A particle in a polyiamond of 30 triangles

·· ·· ·· ·· ·· ▼A ▲B ·· ·· ·· ··
·· ·· ·· ·· ▼C ▲D ▼E ▲F ·· ·· ··
·· ·· ▲G ▼H ▲I ▼J ▲K ▼L ▲M ▼N ▲O
▼P ▲Q ▼R ▲S ▼T ·· ▼U ▲V ▼W ▲X ··
·· ▼Y ▲Z ▼a ·· ·· ·· ▼b ▲c ▼d ··

These equilateral triangles of side 1 are joined along their common edges. Bound the lowest eigenvalue λ₁ of the continuum −∇² with hard walls. Which corners limit the accuracy?

Bounds are rounded outwards (lower ones down, upper ones up), and the tabulated levels μ are rounded down. Gaps come from the printed bounds.

The area is 15√3/2, so Faber–Krahn gives λ₁ ≥ 1.398. Along the three lattice directions, chord lengths ℓ are at most (5, 5, 4) in J; (5, 5, 3) in M; (5, 5, 2) in E, I and L. Each chord costs at least π²/ℓ², |∇ψ|² is 2/3 of the three squared derivatives' sum, and no triangle, listed or not, has a smaller Σ1/ℓ² than the first, so λ₁ ≥ (2π²/3)(1/25 + 1/25 + 1/16) ≥ 0.9376.

Crouzeix–Raviart functions are linear on each triangle and match only at edge midpoints. Their lowest level μ obeys μu = 16u − 4s, where s sums u over the other edges of an edge's two triangles. By Collatz–Wielandt, the largest s/u for any positive u on the 34 inner edges bounds μ from below:

edge | u | s | s/u ≤
AB | 11 | 36 | 3.273
BE | 36 | 11 + 61 + 48 = 120 | 3.334
CD | 42 | 61 + 80 = 141 | 3.358
DE | 61 | 36 + 42 + 80 + 48 = 206 | 3.378
DJ | 80 | 42 + 61 + 75 + 93 = 271 | 3.388
EF | 48 | 36 + 61 + 65 = 162 | 3.375
FL | 65 | 48 + 91 + 80 = 219 | 3.370
GH | 17 | 16 + 40 = 56 | 3.295
GR | 16 | 17 + 16 + 21 = 54 | 3.375
HI | 40 | 17 + 75 + 41 = 133 | 3.325
IJ | 75 | 80 + 40 + 41 + 93 = 254 | 3.387
IT | 41 | 40 + 75 + 23 = 138 | 3.366
JK | 93 | 80 + 75 + 91 + 69 = 315 | 3.388
KL | 91 | 65 + 93 + 69 + 80 = 307 | 3.374
KU | 69 | 93 + 91 + 48 = 232 | 3.363
LM | 80 | 65 + 91 + 48 + 67 = 271 | 3.388
MN | 48 | 80 + 67 + 15 = 162 | 3.375
MW | 67 | 80 + 48 + 57 + 42 = 227 | 3.389
NO | 15 | 48 | 3.200
PQ | 8 | 16 + 9 = 25 | 3.125
QR | 16 | 16 + 8 + 9 + 21 = 54 | 3.375
QY | 9 | 8 + 16 + 5 = 29 | 3.223
RS | 21 | 16 + 16 + 23 + 15 = 70 | 3.334
ST | 23 | 41 + 21 + 15 = 77 | 3.348
Sa | 15 | 21 + 23 + 6 = 50 | 3.334
UV | 48 | 69 + 57 + 35 = 161 | 3.355
VW | 57 | 67 + 48 + 35 + 42 = 192 | 3.369
Vb | 35 | 48 + 57 + 13 = 118 | 3.372
WX | 42 | 67 + 57 + 16 = 140 | 3.334
Xd | 16 | 42 + 9 = 51 | 3.188
YZ | 5 | 9 + 6 = 15 | 3.000
Za | 6 | 15 + 5 = 20 | 3.334
bc | 13 | 35 + 9 = 44 | 3.385
cd | 9 | 16 + 13 = 29 | 3.223

So μ ≥ 16 − 4×227/67 = 164/67, from MW. Liu's bound 1/λ₁ ≤ 1/μ + (0.1893h)² allows for what such functions miss on triangles of side h. With h = 1 it gives λ₁ ≥ 2.250. From above, take a continuous piecewise linear ψ with these values on the lattice with h = 1/2, where dots lie on the wall:

                     ·   ·   ·
                       ·   1   ·
                 ·   ·   ·   4   ·
                   ·   4   9   8   ·
             ·   ·   ·  10  15  12   ·   ·   ·
           ·   2   3   6  13  18  14   6   1   ·
 ·   ·   ·   2   3   3   ·  13  18  13   ·   ·   ·
   ·   1   2   3   2   ·   ·  12  15   9   ·
     ·   1   2   2   ·       ·   9  10   5   ·
       ·   1   1   ·           ·   5   4   ·
         ·   ·   ·               ·   ·   ·

With Σψ² = 2832 and Σψψ′ = 6670 over neighbouring pairs, λ₁ ≤ 32(8496 − 6670)/(8496 + 6670) ≤ 3.853. On finer meshes, the same two methods give:

h | edges | μ | lower | upper | gap/upper | time
1/2 | 158 | 3.022 | 2.942 | 3.845 | 23% | 10 ms
1/4 | 676 | 3.2255 | 3.202 | 3.527 | 9.2% | 20 ms
1/8 | 2792 | 3.3056 | 3.299 | 3.423 | 3.6% | 40 ms
1/16 | 11344 | 3.3377 | 3.336 | 3.385 | 1.4% | 0.5 s (also bounding λ₂ to λ₅)

The finest mesh also proves λ₂ ≥ ρ = 4.33. For a normalized trial state u of energy Λ < ρ and a field σ with div σ = −Λu, let η² = ∫|σ − ∇u|². Lehmann–Goerisch gives 1/λ₁ ≤ 1/Λ + ρη²/(Λ²(ρ − Λ)).

degree | triangles | η² | lower | upper Λ | gap/upper | time
2 | 120 | 0.088 | 3.04 | 3.423 | 11% | 10 ms
4 | 120 | 0.023 | 3.27 | 3.38 | 3.3% | 20 ms
2 | 264, graded | 0.0131 | 3.313 | 3.3721 | 1.8% | 20 ms
4 | 408, graded | 0.00011 | 3.36005 | 3.36055 | 0.015% | 50 ms

At a corner of angle θ, ψ grows as r to the power 180°/θ. With degree 4 and no grading, the small triangles that touch singular corners hold these shares of η²:

corner shared by | angle | exponent | share
IJKTU | 300° | 3/5 | 37.1%
MNOWX | 300° | 3/5 | 23.7%
CDHIJ | 300° | 3/5 | 21.3%
ABCDE | 300° | 3/5 | 10.3%
FLMN | 240° | 3/4 | 7.0%
GPQR | 240° | 3/4 | 0.2%
the other eight together | – | – | 0.1%

The rest of the mesh holds 0.3%.